From DQG towards DQG+T1+T2, one inequality at a time: quintet ReCH₂⁺, (8e, 8o)

The model geometry, chosen for the quintet, is planar C2v, with these bond lengths in Å: Re–C 1.86; each C–H 1.12. Angle: H1–C–H2 116°. H is the Coulomb Hamiltonian of 8 electrons in the 8 natural orbitals of a ⁵B₁ CASSCF/def2-SVP (core potential on Re) solution, with 7 inner orbitals (4 a₁, 1 b₁, 2 b₂) kept full. This finite model is defined by its integrals in double precision, and its lower bounds say nothing about the continuum.

Orbitals (C2v labels; main atomic weights):
1 (a₁): σ(Re–C); C 2p 48%, Re 5d 31%
2 (b₁): π(Re–C); Re 5d 60%, C 2p 40%
3 (a₁): on Re; Re 6s 55%, Re 5d 40%
4 (a₂), 5 (b₂), 6 (a₁): Re 5d
7 (b₁): π*(Re–C); C 2p 60%, Re 5d 39%
8 (a₁): σ*(Re–C); Re 6s 33%, Re 5d 26%, C 2p 22%

The determinant Φ with occupations |22111100⟩ and unpaired spins up lies at −116.1920 hartree. E is H's lowest quintet eigenvalue, in millihartree (mEh) from there, and −E will be called the correlation energy. Starting from the DQG lower bound, how much does each short violated inequality of type T1 or T2 buy?

Energy bounds are rounded outwards (lower ones down, upper ones up). The gaps and percentages that follow come from the printed numbers.

⟨H⟩ is linear in the one- and two-electron density matrices (the moments), so its minimum under conditions that every state obeys is a lower bound, here certified in interval arithmetic. The minimizing moments are called the optimum. With annihilators a, occupations n = a†a and their total N, ⟨B†B⟩ ≥ 0 for any linear combination B of monomials aa (D), a†a† (Q) or a†a (G). For aaa (T1) or a†aa (T2), the three-electron terms cancel in ⟨B†B + BB†⟩ ≥ 0. The moments are averaged over the quintet (Ψ's below, too), and obey the sum rules ⟨S²⟩ = 6 and ⟨X(N − 8)⟩ = 0 for X = 1 or a†a.

Full CI (180 ⁵B₁ functions) gives a state Ψ with the leading weights |22111100⟩ 0.846, |21111110⟩ 0.063, |20111120⟩ 0.050, |11111111⟩ 0.020, |02111102⟩ 0.0089, |12111101⟩ 0.0062 and occupations 1.946, 1.809, 1.001, 1.000, 1.000, 1.000, 0.192, 0.052. Ψ proves E ≤ −94.20 and is numerically exact, so a lower bound's gap to that is its own slack. DQG gives E ≥ −112.69, a gap of 20% of the correlation energy, and DQG+T1+T2 gives E ≥ −97.74 (3.8%, in 1.2 s). Each step below finds a few monomials that expose a violation in the last optimum, imposes the condition on all their combinations (a small block of its matrix), and minimizes again. Progress is given as a share of the way from DQG to DQG+T1+T2. Moments are uncertified, and those of the DQG optimum include the occupations 1.933, 1.794, 1.002, 1.000, 1.001, 1.000, 0.205, 0.065.

Step 1. The optimum violates T2 on orbitals 2 [π(Re–C)], 3 [on Re] and 7 [π*(Re–C)]. Take B₁ = a†₃↓a₇↓a₇↑ and B₂ = a†₃↑a₇↑a₂↑ (braces are anticommutators).
rounded mean of | Ψ | DQG
{B₁†, B₁} = (1−n₃↓)n₇↑n₇↓ + n₃↓(1−n₇↑)(1−n₇↓) = n₃↓ − n₃↓n₇↑ − n₃↓n₇↓ + n₇↑n₇↓ | 0.458 | 0.474
{B₂†, B₂} = n₂↑(1−n₃↑)n₇↑ + (1−n₂↑)n₃↑(1−n₇↑) | 0.026 | −0.002
{B₁†, B₂} = −[n₇↑ + (1−n₇↑)]a†₃↑a†₇↓a₃↓a₂↑ = −a†₃↑a†₇↓a₃↓a₂↑ | 0.078 | 0.072
The last column's −0.002 for B₂ is already impossible, and the cross term makes it worse. For B = B₁ − 4B₂, ⟨B†B + BB†⟩ = 0.474 − 16×0.002 − 8×0.072 = −0.134, against 0.250 in Ψ. Then E ≥ −112.46, up by 0.23, and 1.5% of the way.

Step 2. The optimum violates T2 on orbitals 2 [π(Re–C)], 3 [on Re] and 7 [π*(Re–C)]. Take B₁ = a†₃↑a₇↑a₂↑ and B₂ = a†₃↓a₇↑a₂↓.
rounded mean of | Ψ | after step 1
{B₁†, B₁} = n₂↑(1−n₃↑)n₇↑ + (1−n₂↑)n₃↑(1−n₇↑) = n₃↑ − n₂↑n₃↑ + n₂↑n₇↑ − n₃↑n₇↑ | 0.026 | 0.013
{B₂†, B₂} = n₂↓(1−n₃↓)n₇↑ + (1−n₂↓)n₃↓(1−n₇↑) | 0.019 | 0.001
{B₁†, B₂} = −[n₇↑ + (1−n₇↑)]a†₂↑a†₃↓a₃↑a₂↓ = −a†₂↑a†₃↓a₃↑a₂↓ | 0.002 | −0.013
In the last column the cross term's size exceeds the Cauchy–Schwarz limit √(0.013×0.001) = 0.004. For B = B₁ + B₂, ⟨B†B + BB†⟩ = 0.013 + 0.001 − 2×0.013 = −0.012, against 0.049 in Ψ. Then E ≥ −112.44, up by 0.02, and 1.7% of the way.

Step 3. The optimum violates T1 on orbitals 2 [π(Re–C)], 3 [on Re] and 7 [π*(Re–C)]. Take B₁ = a₇↓a₇↑a₃↑, B₂ = a₇↑a₃↓a₂↑ and B₃ = a₇↑a₃↑a₂↓.
rounded mean of | Ψ | after step 2
{B₁†, B₁} = n₃↑n₇↑n₇↓ + (1−n₃↑)(1−n₇↑)(1−n₇↓) = 1 − n₃↑ − n₇↑ − n₇↓ + n₃↑n₇↑ + n₃↑n₇↓ + n₇↑n₇↓ | 0.457 | 0.469
{B₂†, B₂} = n₂↑n₃↓n₇↑ + (1−n₂↑)(1−n₃↓)(1−n₇↑) | 0.026 | 0.014
{B₃†, B₃} = n₂↓n₃↑n₇↑ + (1−n₂↓)(1−n₃↑)(1−n₇↑) | 0.019 | 0.005
{B₁†, B₂} = −[n₇↑ + (1−n₇↑)]a†₃↑a†₇↓a₃↓a₂↑ = −a†₃↑a†₇↓a₃↓a₂↑ | 0.078 | 0.079
{B₁†, B₃} = [n₃↑n₇↑ − (1−n₃↑)(1−n₇↑)]a†₇↓a₂↓ = −(1 − n₃↑ − n₇↑)a†₇↓a₂↓ | −0.038 | −0.038
{B₂†, B₃} = [n₇↑ + (1−n₇↑)]a†₂↑a†₃↓a₃↑a₂↓ = a†₂↑a†₃↓a₃↑a₂↓ | −0.002 | 0.008
For B = B₁ − 3B₂ + 3B₃, the last column gives ⟨B†B + BB†⟩ = 0.469 + 9×0.014 + 9×0.005 − 6×0.079 − 6×0.038 − 18×0.008 = −0.206, against 0.202 in Ψ. Then E ≥ −112.35, up by 0.09, and 2.3% of the way.

Step 4. The optimum violates T2 on orbitals 2 [π(Re–C)], 5, 6 [Re 5d] and 7 [π*(Re–C)]. Take B₁ = a†₆↓a₆↑a₂↑, B₂ = a†₅↓a₅↑a₂↑ and B₃ = a†₂↓a₇↑a₂↑.
rounded mean of | Ψ | after step 3
{B₁†, B₁} = n₂↑n₆↑(1−n₆↓) + (1−n₂↑)(1−n₆↑)n₆↓ = n₆↓ + n₂↑n₆↑ − n₂↑n₆↓ − n₆↑n₆↓ | 0.495 | 0.495
{B₂†, B₂} = n₂↑n₅↑(1−n₅↓) + (1−n₂↑)(1−n₅↑)n₅↓ | 0.494 | 0.495
{B₃†, B₃} = n₂↑(1−n₂↓)n₇↑ + (1−n₂↑)n₂↓(1−n₇↑) | 0.046 | 0.021
{B₁†, B₂} = [n₂↑ + (1−n₂↑)]a†₅↓a†₆↑a₆↓a₅↑ = a†₅↓a†₆↑a₆↓a₅↑ | 0.167 | 0.166
{B₁†, B₃} = −[n₂↑ + (1−n₂↑)]a†₂↓a†₆↑a₇↑a₆↓ = −a†₂↓a†₆↑a₇↑a₆↓ | 0.087 | 0.105
{B₂†, B₃} = −[n₂↑ + (1−n₂↑)]a†₂↓a†₅↑a₇↑a₅↓ = −a†₂↓a†₅↑a₇↑a₅↓ | 0.088 | 0.106
For B = B₁ + B₂ − 5B₃, the last column gives ⟨B†B + BB†⟩ = 0.495 + 0.495 + 25×0.021 + 2×0.166 − 10×0.105 − 10×0.106 = −0.263, against 0.723 in Ψ. Then E ≥ −112.22, up by 0.13, and 3.1% of the way.

Step 5. The optimum violates T2 on orbitals 7 [π*(Re–C)] and 8 [σ*(Re–C)]. For B = a†₈↓a₈↑a₇↑, {B†, B} = n₇↑n₈↑(1−n₈↓) + (1−n₇↑)(1−n₈↑)n₈↓ = n₈↓ + n₇↑n₈↑ − n₇↑n₈↓ − n₈↑n₈↓ has the mean 0.008 in Ψ, but −0.006 in that optimum. Then E ≥ −111.86, up by 0.36, and 5.6% of the way.

Step 6. The optimum violates T2 on orbitals 2 [π(Re–C)], 6 [Re 5d] and 7 [π*(Re–C)]. Take B₁ = a†₆↓a₂↓a₂↑ and B₂ = a†₆↑a₇↑a₂↑.
rounded mean of | Ψ | after step 5
{B₁†, B₁} = n₂↑n₂↓(1−n₆↓) + (1−n₂↑)(1−n₂↓)n₆↓ = n₆↓ + n₂↑n₂↓ − n₂↑n₆↓ − n₂↓n₆↓ | 0.457 | 0.468
{B₂†, B₂} = n₂↑(1−n₆↑)n₇↑ + (1−n₂↑)n₆↑(1−n₇↑) | 0.029 | 0.014
{B₁†, B₂} = [n₂↑ + (1−n₂↑)]a†₂↓a†₆↑a₇↑a₆↓ = a†₂↓a†₆↑a₇↑a₆↓ | −0.087 | −0.099
In the last column the cross term's size exceeds the Cauchy–Schwarz limit √(0.468×0.014) = 0.081. For B = B₁ + 4B₂, ⟨B†B + BB†⟩ = 0.468 + 16×0.014 − 8×0.099 = −0.100, against 0.225 in Ψ. Then E ≥ −111.70, up by 0.16, and 6.6% of the way.

Step 7. The optimum violates T1 on orbitals 1 [σ(Re–C)], 7 [π*(Re–C)] and 8 [σ*(Re–C)]. Take B₁ = a₈↑a₇↓a₁↑ and B₂ = a₈↑a₇↑a₁↓.
rounded mean of | Ψ | after step 6
{B₁†, B₁} = n₁↑n₇↓n₈↑ + (1−n₁↑)(1−n₇↓)(1−n₈↑) = 1 − n₁↑ − n₇↓ − n₈↑ + n₁↑n₇↓ + n₁↑n₈↑ + n₇↓n₈↑ | 0.006 | 0.002
{B₂†, B₂} = n₁↓n₇↑n₈↑ + (1−n₁↓)(1−n₇↑)(1−n₈↑) | 0.005 | −0.001
{B₁†, B₂} = [n₈↑ + (1−n₈↑)]a†₁↑a†₇↓a₇↑a₁↓ = a†₁↑a†₇↓a₇↑a₁↓ | 0.003 | 0.007
The last column's −0.001 for B₂ is already impossible, and the cross term makes it worse. For B = B₁ − B₂, ⟨B†B + BB†⟩ = 0.002 − 0.001 − 2×0.007 = −0.013, against 0.005 in Ψ. Then E ≥ −111.38, up by 0.32, and 8.8% of the way.

Step 8. The optimum violates T1 on orbitals 2 [π(Re–C)], 3 [on Re] and 7 [π*(Re–C)]. Take B₁ = a₇↓a₇↑a₃↑, B₂ = a₇↑a₃↓a₂↑ and B₃ = a₇↓a₃↑a₂↑.
rounded mean of | Ψ | after step 7
{B₁†, B₁} = n₃↑n₇↑n₇↓ + (1−n₃↑)(1−n₇↑)(1−n₇↓) = 1 − n₃↑ − n₇↑ − n₇↓ + n₃↑n₇↑ + n₃↑n₇↓ + n₇↑n₇↓ | 0.457 | 0.463
{B₂†, B₂} = n₂↑n₃↓n₇↑ + (1−n₂↑)(1−n₃↓)(1−n₇↑) | 0.026 | 0.014
{B₃†, B₃} = n₂↑n₃↑n₇↓ + (1−n₂↑)(1−n₃↑)(1−n₇↓) | 0.021 | 0.012
{B₁†, B₂} = −[n₇↑ + (1−n₇↑)]a†₃↑a†₇↓a₃↓a₂↑ = −a†₃↑a†₇↓a₃↓a₂↑ | 0.078 | 0.076
{B₁†, B₃} = −[n₃↑n₇↓ − (1−n₃↑)(1−n₇↓)]a†₇↑a₂↑ = (1 − n₃↑ − n₇↓)a†₇↑a₂↑ | −0.040 | −0.041
{B₂†, B₃} = [n₂↑ + (1−n₂↑)]a†₃↓a†₇↑a₇↓a₃↑ = a†₃↓a†₇↑a₇↓a₃↑ | −0.003 | 0.008
For B = B₁ − 4B₂ + 3B₃, the last column gives ⟨B†B + BB†⟩ = 0.463 + 16×0.014 + 9×0.012 − 8×0.076 − 6×0.041 − 24×0.008 = −0.251, against 0.270 in Ψ. Then E ≥ −111.34, up by 0.04, and 9.0% of the way.

Some later steps, taken in the same way:
step | type | the block's lowest eigenvalue | E ≥ | of the way | gap over −E
10 | T2 | −0.0055 | −110.65 | 14% | 17%
15 | T2 | −0.0082 | −109.39 | 22% | 16%
20 | T1 | −0.0029 | −109.09 | 24% | 16%
30 | T1 | −0.0038 | −108.42 | 29% | 15%
40 | T1 | −0.0016 | −108.12 | 31% | 15%

At step 10, withdrawing the block of step 1, 2, 3, 4, 5, 6, 7 or 8 would cost under 0.01, under 0.01, 0.11, 0.33, under 0.01, 0.25, 0.04 or 0.05 mEh. After step 40, the whole matrices still have an eigenvalue of −0.022 in T1 and −0.025 in T2.